Heat-bath dynamics of the paths of a 3-state Markov chain

A doubly infinite sequence of the letters a, b, c is a stationary Markov chain, whose transition matrix is [[5,1,0], [4,1,1], [1,5,0]]/6. At rate 1 each site is redrawn given all the others. Bound the generator's gap Δ in equilibrium.

All bounds are rounded outwards (lower ones down, upper ones up). The percentage width comes from the printed bounds, as does the percentage after “at least”, which is rounded down.

Minus the generator is H = Σhᵢ, with projectors hᵢ = 1 − (conditional average over site i). In each context, with a dot for that site, the odds of a:b:c are
25:4:0 in a·a
5:1:0 in a·b
20:4:1 in b·a
4:1:5 in b·b
1:4:0 in c·a
1:5:0 in c·b
Elsewhere its value is forced.
The moves connect all fillings of 2 or more sites, so only constants are invariant.

Path coupling gives Δ ≥ κ if a one-site difference between two copies always heals faster, by κ, than it spreads. The same update rule extends to forbidden configurations, so the copies may pass through those. The difference heals at rate 1, and spreads at the total variation by which it shifts a neighbour's law. When the site beyond is a, b, c, that is:
difference | left | right | worst total
a/b | 5/174, 23/50, 1/30 | 9/145, 1/2, 0 | 24/25
a/c | 25/29, 21/25, 1/5 | 96/145, 2/3, 0 | 133/87
b/c | 5/6, 9/10, 1/6 | 16/25, 11/15, 0 | 49/30
So κ = 1 − 49/30 = −19/30, which fails.

On 2 free sites (in parentheses) between fixed ones, the slowest blocks of H are
a(aa,ab,ba,bb,bc)b: [[265,−145,−120,0,0], [−725,870,0,−145,0], [−750,0,1272,−87,−435], [0,−725,−348,1508,−435], [0,0,−348,−87,435]]/870, characteristic polynomial x(x − 1)(x − 2)(261x² − 522x + 149), eigenvalues 0, (87 − 4√203)/87, 1, (87 + 4√203)/87, 2
b(aa,ab,ba,bb,bc,ca,cb)a: [[490,−200,−232,0,0,−58,0], [−1250,2120,0,−145,0,0,−725], [−1160,0,1508,−232,−58,−58,0], [0,−580,−1160,2523,−58,0,−725], [0,0,−1160,−232,1392,0,0], [−1160,0,−232,0,0,2552,−1160], [0,−580,0,−145,0,−290,1015]]/1450, eigenvalues 0, 0.449, 0.817, 1.18, 1.55, …
b(aa,ab,ba,bb,bc,ca,cb)b: [[55,−25,−24,0,0,−6,0], [−125,215,0,−15,0,0,−75], [−120,0,216,−15,−75,−6,0], [0,−60,−60,270,−75,0,−75], [0,0,−60,−15,75,0,0], [−120,0,−24,0,0,269,−125], [0,−60,0,−15,0,−25,100]]/150, characteristic polynomial x(x − 2)²(375x⁴ − 1500x³ + 1976x² − 952x + 149), eigenvalues 0, 0.337, 0.460, 1.54, 1.66, …

A short certificate, checked exactly, is M = 0.44{h₁,h₂} + 0.56{h₂,h₃} + {h₁,h₃} + ΣᵢΣ_P aᵢ(P) Pᵢ ≥ 0, where h = ΣP, with one projector P for each context:
context | a₁, a₂, a₃ | 1 − Σa
a·a | 0.22, 0.5, 0.19 | 0.09
a·b | 0.2, 0.55, 0.16 | 0.09
b·a | 0.24, 0.63, 0.04 | 0.09
b·b | 0.2, 0.4, 0.31 | 0.09
c·a, c·b | 0.1, 0.4, 0.41 | 0.09
The anticommutators have total weight 1 at each distance up to 2, as in H², and farther terms commute and have products ≥ 0. So the translates of M add up to at most H² − 0.09H, and Δ ≥ 0.09.

The transfer matrix on a, b, c is [[5,1,0], [4,1,1], [1,5,0]]/6. From (3x + 1)(3x − 1)(x − 1) = 0 its top eigenvalue is 1, with left vector (25, 6, 1) and right (1, 1, 1). So P(aa) = 125/192, P(ab) = 25/192, P(ba) = 1/8, P(bb) = 1/32, P(bc) = 1/32, P(ca) = 1/192, P(cb) = 5/192.

Upper bounds. A test function Σₓe^(ikx)uₓ gives Δ ≤ f/S, its Dirichlet form over its variance, per site. Below, [w] is 1 where the string w occurs and 0 elsewhere. For u = [a] − [c] at k = 0, f sums probability × rate × |change|² over one direction of each move that contributes: (c→a)a 1/192 × 4/5 × 4; (c→a)b 5/192 × 2/5 × 4; (c→b)a 1/192 × 4/25 × 1; (c→b)b 5/192 × 1/10 × 1; a(b→a)a 25/288 × 25/29 × 1; a(b→a)b 25/1152 × 5/6 × 1; b(b→a)a 1/48 × 4/5 × 1; b(b→a)b 1/192 × 2/5 × 1; c(b→a)a 5/288 × 1/5 × 1; c(b→a)b 5/1152 × 1/6 × 1. S is the Fourier sum of the covariances at all distances, and both come from unrounded values. The best few distinct bounds from each length of string, with k the best multiple of π/2 or π/3 for each u:
u | mean | covariance at distance 0, 1, … | k | S | f | Δ ≤
[a] | 25/32 | 175/1024, 125/3072, 175/9216 | 0 | 625/2048 | 0.1304 | 0.428
[c] | 1/32 | 31/1024, −1/1024, 31/9216 | π | 41/1024 | 173/9600 | 0.451
[a] − [c] | 3/4 | 1/4, 1/12, 1/36 | 0 | 1/2 | 0.178 | 0.356
[b] − [c] | 5/32 | 199/1024, −155/3072, 199/9216 | π | 365/1024 | 0.1442 | 0.405
[bc] | 1/32 | 31/1024, −1/1024, 31/9216 | π | 41/1024 | 173/9600 | 0.451
[cb] | 5/192 | 935/36864, −25/36864, 0.00294 | π | 0.0335 | 119/6912 | 0.514
[abc] | 25/1152 | 0.0212, −0.000471, −0.000471 | π | 0.02195 | 353/23040 | 0.699
[bcb] | 5/192 | 935/36864, −25/36864, 0.00294 | π | 0.0335 | 119/6912 | 0.514
Optimizing u on 2, 3, 4, 5, 6 sites (4, 10, 24, 58, 140 parameters, 0.1 s) gives Δ ≤ 0.327, 0.2943, 0.2923, 0.2917, 0.2916 at k = π.

Lower bounds. Let εₘ be the least nonzero level of m consecutive terms with the worst fixed boundary. Terms more than 1 apart commute, so their products are ≥ 0, and ‖h‖ ≤ 1. Squaring the block and adding its translates, as Knabe did, then gives Δ ≥ (mεₘ − 1)/(m − 1). Gosset and Mozgunov's weights j(m + 1 − j) on the terms give (28/27)(ε₆ − 3/28) at m = 6. More flexibly, a semidefinite program makes Σᵢⱼhᵢhⱼ/(m − |i − j|) − γΣhᵢ/m + Y⊗1 − 1⊗Y ≥ 0 on the block, where Y acts on the excited states of m − 1 terms, within each class of strings that they connect. Over all translates Y cancels and only distant products are missing, so H² ≥ γH and Δ ≥ γ.
m | largest matrix | εₘ ≥ | that boundary | Knabe | Gosset–Mozgunov | unknowns in Y | γ | seconds
2 | 7 | 0.3372 | b…b | none | none | 10 | fails (≈ −0.085) | 0.03
3 | 17 | 0.2553 | b…b | none | none | 87 | 0.201 | 0.06
4 | 41 | 0.2553 | b…c | 0.00706 | 0.0658 | 577 | 0.265 | 0.2
5 | 99 | 0.2530 | b…b | 0.0662 | 0.120 | 3532 | 0.2860 | 13
6 | 239 | 0.2530 | b…c | 0.1036 | 0.151 | – | not run | 0.1

What mattered at m = 4. Each version of that inequality is limited by a worst block state (uncertified), whose products at distance 0, 1, … add up to about the best γ, in units of its energy. With Y = 0 it has 20, 53, 27, ≈0% of its energy on successive terms, whereas Y forces equal shares.
version | % of its energy in the leading contexts | products by distance | γ
Y = 0 | b·b: 43, a·a: 28, b·a: 14, a·b: 7, the rest: 8 | 1.0000, −1.0229, 0.0523, ≈0 | 0.0293
no products beyond distance 1 | b·b: 40, a·a: 26, b·a: 18, c·a: 8, the rest: 8 | 1.0000, −0.9377 | 0.0623
full | b·b: 46, a·a: 23, b·a: 18, c·a: 6, the rest: 7 | 1.000, −0.839, 0.091, 0.013 | 0.265

So 0.2860 ≤ Δ ≤ 0.2916, a width of 1.9% of the upper bound. The level ε₆ ≤ 0.2531, with 8, 20, 24, 30, 18, ≈0% of its energy on successive terms, lies at least 11% below Δ: the ends put it inside the bulk gap.